Intermediate Hamiltonians for a Gaussian shell

In the continuum in three dimensions, H = −∇² + V(r) (ħ = 1, mass ½), with V(r) = −2e^(−(r − 2)²). Bound the lowest level E with ℓ = 0 and with ℓ = 1, by splitting off a solvable Coulomb Hamiltonian H₀ and projecting the rest on N functions. Errors, in brackets, are relative to the binding energy.

Bounds are rounded outwards (lower ones down, upper ones up), and the Sturmians' κ and Z in the safe direction. Errors come from the printed numbers.

Write H = H₀ + W with W > 0. By Cauchy–Schwarz, W ≥ Σ|i⟩(B⁻¹)ᵢⱼ⟨j| for any N functions, where Bᵢⱼ = ⟨i|1/W|j⟩. Bazley takes H₀'s lowest eigenstates, so the levels are bounded below by those of an N×N matrix, but capped at the first level of H₀ that is left out. Ritz's upper bound uses ⟨i|W|j⟩ in place of B⁻¹. Integrals and eigenvalues are enclosed in interval arithmetic, and errors are measured from the middle of a validated node count's interval. The tables give that matrix's lowest eigenvalue, the cap, and the resulting bounds.

For ℓ = 0, −0.88818 < E < −0.88817. The base potential −4.6/r leaves W = 4.6/r − 2e^(−(r − 2)²). H₀'s levels begin −5.29, −1.3225 and −529/900, and its first two reduced radial functions are r e^(−23r/10) and (1 − 23r/20)r e^(−23r/20). In the first, ⟨1/W⟩ ≈ 0.2062335, whose inverse 4.84887 replaces ⟨W⟩ ≈ 10.1626. For N = 2, with normalized functions, B ≈ [[0.2062335, −0.2847179], [−0.2847179, 2.099618]] and B⁻¹ ≈ [[5.96572, 0.808979], [0.808979, 0.585978]].
N | matrix's lowest | cap | lower | Ritz
1 | −0.4411 | −1.3225 | −1.323 (49%) | 4.88 (649%)
2 | −1.1042 | −529/900 | −1.105 (24%) | −0.823 (7.3%)
3 | −1.0823 | −0.330625 | −1.083 (22%) | −0.848 (4.5%)
4 | −1.0736 | −0.2116 | −1.074 (21%) | −0.854 (3.8%)
6 | −1.0671 | −529/4900 | −1.068 (20%) | −0.858 (3.4%)
The cap sets the lower bound on E at N = 1.

The deeper base −11/r, tuned for N = 6, has the levels −30.25, −7.5625 and −121/36. In its lowest state, ⟨1/W⟩ ≈ 0.02497245, whose inverse 40.0441 replaces ⟨W⟩ ≈ 60.3848. For N = 2, with normalized functions, B ≈ [[0.02497245, −0.009811996], [−0.009811996, 0.1185179]] and B⁻¹ ≈ [[41.3905, 3.42669], [3.42669, 8.72124]].
N | matrix's lowest | cap | lower | Ritz
1 | 9.79 | −7.5625 | −7.57 (752%) | 30.2 (3500%)
2 | 0.0956 | −121/36 | −3.37 (279%) | 1.07 (220%)
3 | −0.9022 | −121/64 | −1.90 (114%) | −0.873 (1.7%)
4 | −0.9024 | −1.21 | −1.210 (36%) | −0.873 (1.7%)
6 | −0.9025 | −121/196 | −0.903 (1.7%) | −0.873 (1.7%)
The cap sets the lower bound on E at N = 1, 2, 3 and 4.

Bound Coulomb states are not complete, but the Sturmians Sₙ, which are r e^(−κr) times Laguerre polynomials orthonormal in the weight 1/r, are. With a base −Z/r, they make H₀ + κ² diagonal, with entries 2κ(n + 1) − Z for n = 0, 1, …. Projecting W on Sₙ/r then proves E ≥ −κ² if that diagonal plus B⁻¹ is positive, and no omitted entry is negative. Any Z ≥ 4.3 keeps W positive, and Z is taken about as large as the omitted entries allow. The Ritz column uses its own κ, at which −κ² is its result. For N = 1, κ = 1.15 and Z = 4.6 give the entries −2.3 and 0, and B⁻¹ ≈ 2.70719 lifts the first to 0.41. For N = 2, κ = 1.002 and Z = 6 give the entries −3.996, −1.992 and 0.012. Then B ≈ [[0.2261927, −0.07185140], [−0.07185140, 0.2851190]], and the sum [[0.809710, 1.21106], [1.21106, 1.82050]] has determinant 0.0074.
N | κ | Z | lower | Sturmian Ritz | time
1 | 1.15 | 4.6 | −1.323 (49%) | −0.534 (40%) | 80 ms
2 | 1.002 | 6 | −1.005 (13%) | −0.729 (18%) | 0.2 s
3 | 0.968 | 7.7 | −0.938 (5.6%) | −0.810 (8.8%) | 0.4 s
4 | 0.954 | 9.5 | −0.911 (2.6%) | −0.820 (7.7%) | 0.6 s
6 | 0.9462 | 13.2 | −0.8953 (0.80%) | −0.873 (1.7%) | 0.9 s
From below, six Sturmians beat the best result with six bound states.

For ℓ = 1, −0.3493 < E < −0.3492. With the base −4.6/r, H₀'s levels begin −1.3225, −529/900 and −0.330625, and its first two reduced radial functions are r²e^(−23r/20) and (1 − 23r/60)r²e^(−23r/30). In the first, ⟨1/W⟩ ≈ 1.86928, whose inverse 0.534965 replaces ⟨W⟩ ≈ 1.41842. For N = 2, with normalized functions, B ≈ [[1.86928, 0.0798902], [0.0798902, 1.27004]] and B⁻¹ ≈ [[0.536407, −0.0337420], [−0.0337420, 0.789499]].
N | matrix's lowest | cap | lower | Ritz
1 | −0.7875 | −529/900 | −0.788 (126%) | 0.096 (127%)
2 | −0.7872 | −0.330625 | −0.788 (126%) | −0.109 (69%)
3 | −0.7872 | −0.2116 | −0.788 (126%) | −0.119 (66%)
4 | −0.7872 | −529/3600 | −0.788 (126%) | −0.126 (64%)
6 | −0.7872 | −529/6400 | −0.788 (126%) | −0.132 (62%)

The deeper base −8.9/r, tuned for N = 6, has the levels −4.950625, −7921/3600 and −7921/6400. In its lowest state, ⟨1/W⟩ ≈ 0.164325, whose inverse 6.08550 replaces ⟨W⟩ ≈ 8.98049. For N = 2, with normalized functions, B ≈ [[0.164325, −0.0831577], [−0.0831577, 0.417324]] and B⁻¹ ≈ [[6.76798, 1.34861], [1.34861, 2.66495]].
N | matrix's lowest | cap | lower | Ritz
1 | 1.135 | −7921/3600 | −2.21 (533%) | 4.03 (1250%)
2 | −0.3677 | −7921/6400 | −1.238 (254%) | −0.330 (5.5%)
3 | −0.3681 | −0.7921 | −0.793 (127%) | −0.331 (5.2%)
4 | −0.3688 | −0.550069 | −0.551 (58%) | −0.334 (4.4%)
6 | −0.3690 | −0.309414 | −0.369 (5.7%) | −0.335 (4.1%)
The cap sets the lower bound on E at N = 1, 2, 3 and 4.

With Sturmians, the entries are 2κ(n + 2) − Z. For N = 1, κ = 0.796 and Z = 4.77 give the entries −1.586 and 0.006, and B⁻¹ ≈ 1.58689 lifts the first to 0.00089. For N = 2, κ = 0.705 and Z = 5.6 give the entries −2.78, −1.37 and 0.04. Then B ≈ [[0.3491444, 0.07210202], [0.07210202, 0.2265384]], and the sum [[0.285642, −0.975724], [−0.975724, 3.35481]] has determinant 0.0062.
N | κ | Z | lower | Sturmian Ritz | time
1 | 0.796 | 4.77 | −0.634 (82%) | none found | 40 ms
2 | 0.705 | 5.6 | −0.498 (43%) | none found | 0.1 s
3 | 0.657 | 6.5 | −0.432 (24%) | −0.235 (33%) | 0.3 s
4 | 0.63 | 7.5 | −0.397 (14%) | −0.236 (32%) | 0.4 s
6 | 0.608 | 9.7 | −0.370 (5.9%) | −0.303 (13%) | 0.6 s
From below, these Sturmians don't beat the best result with six bound states.